Quantum Max Cut on a graph with 10 vertices and 14 edges

On 10 qubits, hᵢⱼ = (1 − SWAPᵢⱼ)/2 projects on a singlet. Bound the top eigenvalue λ of Σ hᵢⱼ over the 14 edges 1–2, 1–3, 2–3, 3–4, 4–5, 4–7, 4–8, 4–10, 5–6, 6–7, 6–9, 7–8, 8–9, 9–10.

Bounds are rounded outwards (lower ones down, upper ones up). Percentages come from the printed bounds, and the share of λ that the matching achieves is rounded down.

Any state's score bounds λ from below. A maximum cut, {1,3,5,7,9,10} | {2,4,6,8}, misses 1–3, 4–8, 9–10, and scores 11/2 as a product state. Singlets on the matching 1–2, 3–4, 5–6, 7–8, 9–10 leave 1/4 on the other edges, and score 5 + 9/4 = 7.25.

From above, a star of d edges has Σh ≤ (d+1)/2, so the positive parts of 2⟨h⟩ − 1 form a fractional matching. Its dual, yᵢ + yⱼ ≥ 1 with y = 1/2 on every vertex, gives λ ≤ (14 + 5)/2 = 9.5.

Squares of Hermitian operators are nonnegative, and expand by h² = h and {hᵢⱼ, hᵢₖ} = (hᵢⱼ + hᵢₖ − hⱼₖ)/2. Images are under the 4 symmetries generated by (1 2) and (5 10)(6 9)(7 8).
  (2 − (h₃,₄ + h₄,₅ + h₄,₁₀))² = 4 − 2(h₃,₄ + h₄,₅ + h₄,₁₀) − 0.5(h₃,₅ + h₃,₁₀ + h₅,₁₀), weight 72
  (5 − 3(h₅,₆ + h₆,₇) − h₆,₉)² = 25 − 15(h₅,₆ + h₆,₇) − 6h₆,₉ − 4.5h₅,₇ − 1.5(h₅,₉ + h₇,₉), weight 4, 2 images
  (7 − 4(h₅,₆ + h₆,₇) − 2h₆,₉)² = 49 − 28(h₅,₆ + h₆,₇) − 16h₆,₉ − 8h₅,₇ − 4(h₅,₉ + h₇,₉), weight 3, 2 images
  (3 − 2(h₁,₂ + h₁,₃ + h₂,₃))² = 9 − 6(h₁,₂ + h₁,₃ + h₂,₃), weight 24
  (3 − 2(h₄,₇ + h₄,₈ + h₇,₈))² = 9 − 6(h₄,₇ + h₄,₈ + h₇,₈), weight 24
The weighted sum is ≥ 0, with constant 72×4 + 2×4×25 + 2×3×49 + 24×9 + 24×9 = 1214. Dropping non-edges, each coefficient of −h should reach 144:
  1–2: 24×6 = 144
  1–3, 2–3: 24×6 = 144
  3–4: 72×2 = 144
  4–5, 4–10: 72×2 = 144
  4–7, 4–8: 24×6 = 144
  5–6, 9–10: 4×15 + 3×28 = 144
  6–7, 8–9: 4×15 + 3×28 = 144
  6–9: 2×4×6 + 2×3×16 = 144
  7–8: 24×6 = 144
So λ ≤ 1214/144 < 8.4306.

Diagonalization certifies 7.86300 ≤ λ ≤ 7.86301. Measured from the lower end, the stars are 21% off and these squares 7.2%. At level k of a hierarchy, a semidefinite program finds the best sum of squares of degree-k polynomials in Paulis or swaps:
  Pauli level 1 (22 moments): λ ≤ 11.0186, 40% off
  swap level 1 (252 moments): λ ≤ 7.9956, 1.7% off
  Pauli level 2 (252 moments, 0.2 s): λ ≤ 7.9097, 0.59% off
  swap level 1 plus products of two edges (665 moments, 0.7 s): λ ≤ 7.86301, <0.001% off

Uncertified ⟨h⟩ at swap level 1 (in brackets, the top eigenstate), for one edge of each symmetry class: 0.86 (1.00) on 1–2, 0.32 (0.25) on 1–3, 0.70 (0.64) on 3–4, 0.57 (0.60) on 4–5, 0.36 (0.42) on 4–7, 0.68 (0.57) on 5–6, 0.70 (0.78) on 6–7, 0.51 (0.52) on 6–9, 0.67 (0.48) on 7–8. The relaxation puts 7.568 on the 21 pairs within {4…10}, where a total spin ≥ 1/2 allows (7 − 1)(7 + 3)/8 = 7.5. That constraint alone gives 7.9919, closing 3% of the gap.

Total spin 5 scores 0. For each lower total spin S, the top eigenvalue, and its bound from swap level 1 with ⟨hS²⟩ = S(S+1)⟨h⟩ imposed:
  S = 4, irrep [9,1], dimension 10 − 1 = 9: x/2 ≈ 3.180, where x⁴ − 13x³ + 54x² − 78x + 20 = 0; bound 3.181
  S = 3, irrep [8,2], dimension 45 − 10 = 35: 5.387; bound 5.475
  S = 2, irrep [7,3], dimension 120 − 45 = 75: 6.793; bound 7.044
  S = 1, irrep [6,4], dimension 210 − 120 = 90: 7.863; bound 7.947
  S = 0, irrep [5,5], dimension 252 − 210 = 42: 7.786; bound 7.874
Only S = 0 and 1 have bounds reaching λ.

By the printed squares alone, the matching achieves 7.25/8.4306 ≥ 85.9% of λ.